24 + 1 unequal charges on the sphere S³ with the logarithmic repulsion −ln r

25 classical particles lie on the unit sphere in ℝ⁴: 24 of kind A with charge q = 1 and 1 of kind B with charge q = 2. A pair at chord distance r has the energy qq′ times −ln r. Enclose the lowest total energy E₀.

Bounds are rounded outwards (lower ones down, upper ones up). Unless stated otherwise, gaps come from the printed bounds.

With t = x·y = 1 − r²/2, two unit charges have f(t) = −½ ln(2 − 2t). The zonal polynomials of S³ are P₁ = t, P₂ = (4t² − 1)/3, P₃ = 2t³ − t, P₄ = (16t⁴ − 12t² + 1)/5, … By the addition theorem, Σ_ij z_i z_j P_k(t_ij) ≥ 0 for any weights z.

First take z = q. Then any h = Σ c_k P_k ≤ f with c₁, c₂, … ≥ 0 gives E₀ ≥ [676c₀ − 28h(1)]/2, as Σq = 26 and Σq² = 28. That is the Delsarte–Yudin problem for M = 169/7 ≈ 24.143 equal particles. If their low multipoles vanished, a particle's partners would have Σ t^j = M⟨t^j⟩ − 1, with the uniform average ⟨t^j⟩, that is −1, 5.0357, −1, 2.0179, −1, 0.8862, … The best h of degree m touches f at the nodes t of their Gauss or Radau rule, with weights w, and proves 14 Σ w f. The table uses the unrounded t and w.
m | t (w) | f(t) | lower bound
1 | −0.043 (23.14) | −0.3677 | −119.2
2 | −1 (4.41), 0.182 (18.73) | −0.6931, −0.2460 | −107.33
3 | −0.544 (10.7), 0.387 (12.44) | −0.5638, −0.1015 | −102.14
4 | −1 (1.38), −0.368 (11.56), 0.453 (10.21) | −0.6931, −0.5031, −0.04469 | −101.165
5 | −0.815 (3.39), −0.254 (10.48), 0.477 (9.27) | −0.6445, −0.4596, −0.02258 | −100.963

A single h touches f at the same t for all pairs, whatever their charges. Instead give pairs of the kinds a and b their own h_ab = c_ab + Σ G_k[a, b] P_k ≤ f. If the matrices G_k are positive semidefinite, each multipole term T_k = ½ Σ_ij q_i q_j G_k[a_i, a_j] P_k(t_ij) is nonnegative, and E is a constant plus Σ_pairs qq′(f − h_ab) + Σ T_k. A certificate of degree 4, checked in interval arithmetic, is
h_AA = −0.26807 + 0.6081 P₁ + 0.2643 P₂ + 0.1164 P₃ + 0.035 P₄
h_AB = −0.27285 + 0.5891 P₁ + 0.237 P₂ + 0.0885 P₃ + 0.0203 P₄
The lone B has no pair of its own, and G_k[B, B] = 0.5707, 0.2126, 0.0673, 0.0118. The G_k pass an exact positivity test, with determinants 3.9×10⁻⁶, 2.1×10⁻⁵, 1.5×10⁻⁶, 9.1×10⁻⁷. The constant is qq′c_ab for each pair, less ½q² Σ_k G_k[a, a] for each particle:
E₀ ≥ 276 × (−0.26807) + 48 × (−0.27285) − 12 × 1.0238 − 2 × 0.8624 = −101.09452.

Semidefinite programs give the best certificates. The middle columns are the dual optimum's nearest shell with at least 0.05 partners, as t (partners), and are uncertified.
degree | A around A | A around B | lower bound | seconds
1 | −0.037 (23) | −0.08 (24) | −119.2 | 0.07
2 | 0.192 (18.58) | 0.123 (19.65) | −107.30 | 0.1
4 | 0.474 (9.92) | 0.314 (12.82) | −101.083 | 0.2
5 | 0.502 (8.81) | 0.341 (11.96) | −100.838 | 0.2
6 | 0.502 (8.81) | 0.341 (11.96) | −100.838 | 0.3
10 | 0.506 (8.58) | 0.342 (11.94) | −100.8196 | 0.5
18 | 0.506 (8.58) | 0.342 (11.94) | −100.8196 | 0.6

The best of 800 numerical descents has its nearest pairs in these ranges (up to four in a row).
pairs | t (partners) | energy of all such pairs
A around A | 0.62 to 0.17 (9.08), 0.05 to −0.92 (13.92) | −84.28650
A around B | 0.41 to 0.26 (12), −0.37 to −0.52 (11), −1 (1) | −16.43906
So −100.8196 ≤ E₀ ≤ −100.7255. Relative to the correlation energy (the 19.73 saved over random positions), the gap is 1.2% with a single h of degree 5, and with matrices 94% at degree 1, 33% at 2, 1.8% at 4, 0.57% at 5, 0.57% at 6, 0.48% at 10 and 0.48% at 18.

From unrounded values, the last gap comes from f − h on AA pairs (52%), T₅ (15%), T₄ (13%), T₉ (8%) and other terms, each no larger (12% in all). In the degree-18 certificate, the top eigenvectors of G₁, G₂, …, times the charges, weight a B 1.92, 1.72, 1.38, 0.87, 0.1 times as much as an A, against the charge ratio 2.